Sums of squares for the gap of a qutrit chain with a matrix-product ground state

On an infinite chain with the states |0⟩, |1⟩, |2⟩, Ω has amplitudes ⋯A(s₁)A(s₂)⋯, where
A(0) = [[0,1], [−1,1]]
A(1) = [[1,−1], [1,1]]
A(2) = [[1,−1], [0,−1]]
In H = Σhᵢ, each h projects 2 adjacent sites on the kernel of their density matrix in Ω. Bound the bulk gap Δ.

All bounds are rounded outwards (lower ones down, upper ones up). The percentage width comes from the printed bounds, as does the percentage after “at least”, which is rounded down.

The entries of A(s₁)A(s₂) give the 2-site states that occur in Ω:
(1,1): −|00⟩ + |01⟩ + |10⟩ + |12⟩ + |20⟩ + |22⟩
(1,2): |00⟩ + |01⟩ − |02⟩ − 2|11⟩ − 2|21⟩
(2,1): −|00⟩ − |02⟩ − |10⟩ + 2|11⟩ + |12⟩ + |20⟩ − |21⟩
(2,2): 2|01⟩ + 2|10⟩ − 2|12⟩ − |20⟩ − |21⟩ + |22⟩
They span 4 of 9 dimensions. Products of length 2 span all 2×2 matrices and 3 sites have exactly 4 zero-energy states. So on any longer stretch those differ only by their end indices, and Ω is the infinite chain's only one. The range of h is the orthogonal complement, spanned by these orthogonal vectors (squared norms in brackets):
φ₁ = |01⟩ + |02⟩ − |10⟩ (3)
φ₂ = |01⟩ − |02⟩ + |21⟩ − |22⟩ (4)
φ₃ = |00⟩ − |02⟩ − |10⟩ − |12⟩ + |20⟩ + |21⟩ + 2|22⟩ (10)
φ₄ = 6|00⟩ + |01⟩ + |02⟩ + 2|10⟩ + 3|11⟩ + 3|12⟩ (60)
φ₅ = 6|00⟩ − 3|01⟩ + 13|02⟩ + 10|10⟩ + |11⟩ − 23|12⟩ + 44|20⟩ − 6|21⟩ − 22|22⟩ (3300)

The transfer map E(X) = ΣA(s)XA(s)ᵀ is [[2,−2,−2,3], [1,0,−2,1], [1,−2,0,1], [2,0,0,3]] on X₁₁,X₁₂,X₂₁,X₂₂. From (x − 2)(x³ − 3x² − 6x − 4) = 0 its top eigenvalue is λ = 4.522, with left eigenvector L = [[1,−0.3066], [−0.3066,1.568]] and right R = [[1,0.3547], [0.3547,1.314]]. The next in modulus is 2, so the correlation length is 1.23.

Upper bound. Superpose, with phases zˣ = e^(ikx), the states in which site x has B in place of A, where B(0) = e₁₁ + e₂₂, B(1) = −e₁₁ − 4e₁₂ + 3e₂₁ − 4e₂₂, B(2) = e₁₁ in matrix units eᵢⱼ. A term of H feels only the copies with B under it, and each φ contributes (from unrounded λ, L and R, here and below):
φ | N = ⟨φ|BA + zAB⟩ | tr(N†LNR)/‖φ‖²
φ₁ | (−2+2z)e₁₁ + (3−3z)e₁₂ + (−3+2z)e₂₁ + (1−z)e₂₂ | 11.75 − 11.22 cos k
φ₂ | −2ze₁₁ − 4ze₁₂ + (1+2z)e₂₁ + (2+4z)e₂₂ | 27.42 + 14.38 cos k
φ₃ | (−1−3z)e₁₁ + ze₁₂ + (−8−5z)e₂₁ + (2+3z)e₂₂ | 12.80 + 10.19 cos k
φ₄ | (−8−4z)e₁₁ + (9+8z)e₂₁ + (−14−16z)e₂₂ | 16.35 + 15.82 cos k
φ₅ | (40+20z)e₁₁ + (−100−36z)e₁₂ + (−39−24z)e₂₁ + (−50−60z)e₂₂ | 8.563 + 6.832 cos k
The sum 76.88 + 36.00 cos k, over λ²tr(LR) = 58.13, is the energy per site: 1.942 at k = 0. Less their component 0.171 along Ω, copies 0,1,2,3 sites apart overlap by 4.10, 2.62, 1.04, 0.414, and the Fourier sum of all overlaps is the squared norm per site, 12.96. So Δ ≤ 0.150. The single mode Σₓe^(ikx)(Oₓ − ⟨O⟩)Ω with O = |1⟩⟨0| and k = 0 gives 0.204. Optimizing B on 1, 2, 3, 4, 5 sites (8, 24, 72, 216, 648 parameters, 3 s) gives Δ ≤ 0.148, 0.1262, 0.1244, 0.1242, 0.1242 at k = 0.

Lower bounds. Let εₘ be the least nonzero level of m consecutive terms with open ends. Terms more than 1 apart commute, so their products are ≥ 0, and ‖h‖ ≤ 1. Squaring the block and adding its translates, as Knabe did, then gives Δ ≥ (mεₘ − 1)/(m − 1), which no length below makes positive. More flexibly, a semidefinite program makes Σᵢⱼhᵢhⱼ/(m − |i − j|) − γΣhᵢ/m + Y⊗1 − 1⊗Y ≥ 0 on the block, where Y acts on the excited states of m − 1 terms, within each class of strings that they connect. Over all translates Y cancels and only distant products are missing, so H² ≥ γH and Δ ≥ γ.
m | largest matrix | εₘ ≥ | unknowns in Y | γ | seconds
2 | 27 | 0.1449 | 15 | fails (≈ −0.30) | 0.02
3 | 81 | 0.1426 | 276 | 0.0920 | 0.2
4 | 243 | 0.1394 | 3003 | 0.1216 | 8

What mattered at m = 3. Each version of that inequality is limited by a worst block state (uncertified), whose products at distance 0, 1, … add up to about the best γ, in units of its energy. With Y = 0 it has 40, 51, 9% of its energy on successive terms, whereas Y forces equal shares.
version | products by distance | γ
Y = 0 | 1.000, −1.275, 0.029 | none
no products beyond distance 1 | 1.000, −1.184 | none
full | 1.0000, −1.0057, 0.0977 | 0.0920

So 0.1216 ≤ Δ ≤ 0.1242, a width of 2.1% of the upper bound. The level ε₄ exceeds Δ by at least 12%. A ring of 9 sites has gap 0.124 (uncertified).